Two qubits with antisymmetric exchange, and two modes with anisotropic and transverse coupling

With Pauli matrices X, Y, Z and untruncated oscillators a and b, in units of a's quantum,
H = −0.5(X₁Z₂ − Z₁X₂) + a†a + 0.5b†b + [(0.4X₂ − 0.2iY₂)a† + h.c.] + 0.6X₁(b + b†).
Bound the ground energy E from below, by sums of squares and by constraints on the ground state's moments.

Bounds are rounded outwards (lower ones down, upper ones up). Gaps and percentages come from the printed numbers, unless stated otherwise.

H is real and commutes with X₁Z₂(−1)^(a†a). A Ritz state with up to 16 quanta gives E ≤ −1.4949080, which is S ≈ 0.495 below the uncoupled level at −1.000. Dropping the squares A†A with A = 0.4X₂ − 0.2iY₂ + a and 0.5A†A with A = 1.2X₁ + b leaves −0.92 − 0.16Z₂ − 0.5(X₁Z₂ − Z₁X₂), so E ≥ −1.9450, a gap of 0.91 S.

Any other squares A†A may be dropped too, if what remains acts on the qubits alone. Letting A combine a, a†, b, b† and qubit operators of the same symmetry gives −1.5731, closing 83% of that gap. Further terms in A, the best pair first, with the runners-up in brackets:
Z₁X₂b and Z₁X₂b†: −1.5364, 91% closed (in their place, the pair with Y₁Y₂b would reach about −1.5424 and that with Z₂a −1.5571).
Z₂a and Z₂a†: −1.5216, 94% closed (in their place, the pair with X₁b would reach about −1.5256 and that with iY₁X₂b −1.5256).
X₁b and X₁b†: −1.5098, 97% closed (in their place, the pair with iY₁X₂b would reach about −1.5098 and that with Z₂b −1.5154).

Pruned and rounded, such a certificate is H = R + Σ Qᵢⱼvᵢ†vⱼ, with Q positive semidefinite and given by its lower triangle:
v = (X₂, X₁X₂, iX₁Y₂, a, a†, Z₂a, Z₂a†),
Q = [0.326; 0.042, 0.019; 0.243, 0.029, 0.197; 0.308, 0.036, 0.162, 0.619; 0.092, 0.013, 0.075, 0.055, 0.03; −0.13, −0.073, −0.103, −0.022, −0.051, 0.332; 0.07, 0.014, 0.054, 0.051, 0.022, −0.055, 0.019].
v = (1, X₁, iY₁X₂, b, b†, Z₁X₂b, Z₁X₂b†),
Q = [0.026; −0.035, 0.452; 0.021, −0.267, 0.42; 0.017, 0.25, −0.057, 0.23; −0.017, 0.051, −0.041, 0.003, 0.015; −0.021, −0.04, 0.254, 0.017, 0, 0.234; 0.021, −0.056, 0.045, 0, −0.017, −0.003, 0.021].
Expanding reproduces H's terms with oscillators, for example:
X₂a: 0.308 + 0.092 = 0.4
iY₂a: 0.13 + 0.07 = 0.2
X₁b: 0.25 + 0.051 + 0.254 + 0.045 = 0.6
a†a: 0.619 + 0.03 + 0.332 + 0.019 = 1
b†b: 0.23 + 0.015 + 0.234 + 0.021 = 0.5
b: 0.017 − 0.017 = 0
X₁X₂a: 0.036 + 0.013 − 0.103 + 0.054 = 0
iX₁Y₂a: 0.073 + 0.014 − 0.162 + 0.075 = 0
iY₁X₂b: 0.04 − 0.056 + 0.057 − 0.041 = 0
Z₁X₂b: −0.021 + 0.021 = 0
What remains is R = −1.525 − 0.014(X₁ − Z₂) − 0.014X₁Z₂, whose lowest eigenvalue gives E ≥ −1.539. This short version closes 90% of the first gap.

Allowing every A that is linear in the oscillators is the same as minimizing ⟨H⟩ over moments of degree 2 with all ⟨A†A⟩ ≥ 0, and gives −1.5074. An eigenstate also has ⟨[H, O]⟩ = 0, which that optimum violates. Of the most violated cases, these four gain most, with shares from unrounded bounds:
[H, X₁b] = −0.6 − 0.5X₁b + iY₁X₂b has the mean 0.044. Imposed alone, it closes 21% of what is left.
[H, Z₂b] = −0.6X₁Z₂ − 0.5Z₂b − iZ₁Y₂b − 0.4(X₂ab − X₂a†b) − 0.8i(Y₂ab + Y₂a†b) has the mean 0.042. Imposed alone, it closes 13% of what is left.
[H, Z₁X₂b] = −0.6iY₁X₂ − 0.5Z₁X₂b + 0.4(Z₁Z₂ab − Z₁Z₂a†b) − 1.2i(Y₁X₂b² + Y₁X₂b†b) has the mean −0.063. Imposed alone, it closes 8.6% of what is left.
[H, Y₁Y₂b] = 0.6iZ₁Y₂ − 0.5Y₁Y₂b + 0.8i(Y₁Z₂ab + Y₁Z₂a†b) + 1.2i(Z₁Y₂b² + Z₁Y₂b†b) has the mean −0.054. Imposed alone, it closes 6.2% of what is left.
A ground state has ⟨O†[H, O]⟩ ≥ 0 as well, since O cannot lower its energy. The cases that limit the fourth moments are
O = a²: ⟨0.8X₂a†²a − 0.4iY₂a†²a + 2a†²a²⟩ ≤ 0.
O = ab: ⟨0.6X₁a†b†a + 0.4X₂a†b†b − 0.2iY₂a†b†b + 1.5a†b†ab⟩ ≤ 0.
O = b²: ⟨1.2X₁b†²b + b†²b²⟩ ≤ 0.

In the table O runs over the products whose commutator fits the degree, and ⟨Oᵢ†[H, Oⱼ]⟩ is a positive matrix.
constraints | moments | lower bound | gap/S | time
degree 2: squares | 65 | −1.5074 | 0.025 | 20 ms
and [H, O] | 65 | −1.49549 | 0.0012 | 30 ms
and O†[H, O] | 65 | −1.49549 | 0.0012 | 50 ms
degree 4: squares alone | 291 | −1.5074 | 0.025 | 0.4 s
and O†[H, O] for O = a², ab, b² | 291 | −1.4968 | 0.0038 | 0.2 s
and [H, O] | 291 | −1.49515 | 4.9e-4 | 0.3 s
and O†[H, O] | 291 | −1.4949103 | 4.6e-6 | 1 s
Squares of degree 4 alone gain nothing, as their quartic terms cannot cancel. The solver's residuals are bounded with the ground state's ‖aᵏψ‖ ≤ 0.6ᵏ and ‖bᵏψ‖ ≤ 1.2ᵏ, which follow from taking those powers for O. Maximizing ⟨H⟩ under the last row's constraints gives E ≤ −1.494870 with no trial state.

With ⟨H⟩ held below the Ritz bound, the sixth row encloses these moments of the equal mixture of ground states:
moment | first row's optimum (uncertified) | proved
⟨X₁Z₂⟩ | 0.877 | [0.863, 0.867]
⟨Z₁X₂⟩ | −0.446 | [−0.430, −0.419]
⟨X₂a⟩ | −0.251 | [−0.267, −0.263]
⟨iY₂a⟩ | −0.169 | [−0.210, −0.202]
⟨X₁b⟩ | −0.984 | [−0.99, −0.96]
⟨a²⟩ | 0.067 | [0.0644, 0.0649]
⟨a†a⟩ | 0.066 | [0.070, 0.073]
⟨b†b⟩ | 1.073 | [1.06, 1.11]